Casimir inequalities for a spin-½ Heisenberg strip with three sites and three squares per cell

Each cell n ∈ ℤ has spins aₙ, bₙ and cₙ of length ½ (ħ = 1), and

H = Σₙ [aₙ·bₙ + aₙ·cₙ + cₙ·aₙ₊₁ + aₙ·bₙ₊₁ + bₙ·aₙ₊₁].

Bound the ground-state energy per cell, e, in exact rationals by adding angular momenta.

Bounds and percentage ranges are rounded outwards (lower ends down, upper ends up), but a fraction's decimal after ≈ is rounded to the nearest. The gap and percentages come from the printed bounds.

Averaged over n, let x = ⟨aₙ·bₙ⟩, y = ⟨aₙ·cₙ + cₙ·aₙ₊₁⟩/2 and z = ⟨aₙ·bₙ₊₁ + bₙ·aₙ₊₁⟩/2, so that e = x + 2y + 2z. A block here is two groups of spins, with one coupling inside each and one between them. The pairs in a group of total length A add up to [A(A + 1) − Σs(s + 1)]/2, and groups of lengths A ≥ B have a scalar product in [−B(A + 1), AB]. A block's lowest level, averaged over its images under the lattice's symmetries, is a linear inequality on the means, and a linear program combines these.

Single bonds give x ≥ −3/4, y ≥ −3/4 and z ≥ −3/4, so e ≥ −3/4 − 3/2 − 3/2 = −15/4 = −3.75.

Blocks of three spins:
- a₁·(b₁ + c₁) ≥ −½×(1 + 1), so x + y ≥ −1 (the last optimum had −3/2).
- c₁·(a₁ + a₂) ≥ −½×(1 + 1), so y ≥ −1/2 (was −3/4).
- b₂·(a₁ + a₃) ≥ −½×(1 + 1), so z ≥ −1/2 (was −3/4).
Then e = (x + y) + y + 2z ≥ −1 − 1/2 − 1 = −5/2 = −2.5. An optimal point is x = −1/2, y = −1/2, z = −1/2.

Blocks of four spins:
- a₂·(c₁ + b₂ + c₂) ≥ −½×(3/2 + 1), so x + 2y ≥ −5/4 (was −3/2).
- b₂·(a₁ + a₂ + a₃) ≥ −½×(3/2 + 1), so x + 2z ≥ −5/4 (was −3/2).
- a₂·(b₁ + c₁ + c₂) ≥ −½×(3/2 + 1), so 2y + z ≥ −5/4 (was −3/2).
Then e = (1/3)(x + 2y) + (2/3)(x + 2z) + (2/3)(2y + z) ≥ −5/12 − 5/6 − 5/6 = −25/12 ≈ −2.0833. An optimal point is x = −5/12, y = −5/12, z = −5/12.

Blocks of five spins:
- a₂·(b₁ + c₁ + b₂ + c₂) ≥ −½×(2 + 1), so x + 2y + z ≥ −3/2 (was −5/3).
- a₂·(b₁ + c₁ + b₂ + b₃) ≥ −½×(2 + 1), so x + y + 2z ≥ −3/2 (was −5/3).
- a₂·(b₁ + c₁ + c₂ + b₃) ≥ −½×(2 + 1), so y + z ≥ −3/4 (was −5/6).
Then e = (1/2)(x + 2y + z) + (1/2)(x + y + 2z) + (1/2)(y + z) ≥ −3/4 − 3/4 − 3/8 = −15/8 = −1.875. An optimal point is x = −3/8, y = −3/8, z = −3/8.

Blocks of six spins:
- a₂·(b₁ + c₁ + b₂ + c₂ + b₃) ≥ −½×(5/2 + 1), so x + 2y + 2z ≥ −7/4 (was −15/8).
Then e = (x + 2y + 2z) ≥ −7/4 = −1.75. An optimal point is x = −3/4, y = −1/4, z = −1/4.

All two-group blocks of up to six among nine consecutive spins (ordered a₁, b₁, c₁, a₂, …), with 16 unknowns, stay at −7/4.

From above, take products of blocks in which two groups at full length are coupled to their least total spin. The projection theorem gives the moments, and a bond between blocks has their product. Periods of 1, 2 and 3 cells were searched.
- Single spins, repeated every cell: point a₁ up and b₁, c₁ down. Then x = −1/4, y = −1/4 and z = −1/4, so e ≤ −5/4 = −1.25.
- Pairs: nothing lower was found.
- Up to five spins, repeated every three cells: couple b₁ + c₁ + b₂ (spin 3/2) with a₁ + a₂ (spin 1) to total spin ½, pointing up, so that, for example, ⟨a₁·b₁⟩ = −5/12, ⟨bᶻ₁⟩ = 5/18 and ⟨aᶻ₁⟩ = −1/6; couple c₂ + b₃ + c₃ (spin 3/2) with a₃ to total spin 1, pointing up, so that, for example, ⟨c₂·a₃⟩ = −5/12, ⟨cᶻ₂⟩ = 5/12 and ⟨aᶻ₃⟩ = −1/4. Then x = −5/12, y = (−4×5/12 − 2×5/72)/6 = −65/216 and z = (−2×5/12 − 4×5/72)/6 = −5/27, so e ≤ −25/18 ≈ −1.3889.

Numerically, locally translation-invariant density matrices on 11 spins certify e ≥ −1.706 (1 s for the best cluster tried), and a matrix-product state of bond dimension 32 certifies e ≤ −1.691 (0.8 s). The gap between the rational bounds −7/4 and −25/18 is 0.361, about 21% of |e| ≈ 1.691. By the numerical bounds, the rational lower bound's own error is 12 to 17% of that gap.

The matrix-product state has x = −0.345, y = −0.355 and z = −0.318 (uncertified).

With coupling J on the z bonds, e = x + 2y + 2Jz. The inequalities above give:

J | optimal x, y, z | e ≥
0 to 1 | −3/4, −1/4, −1/4 | −5/4 − (1/2)J
1 to 4 | −1/4, −1/4, −1/2 | −3/4 − J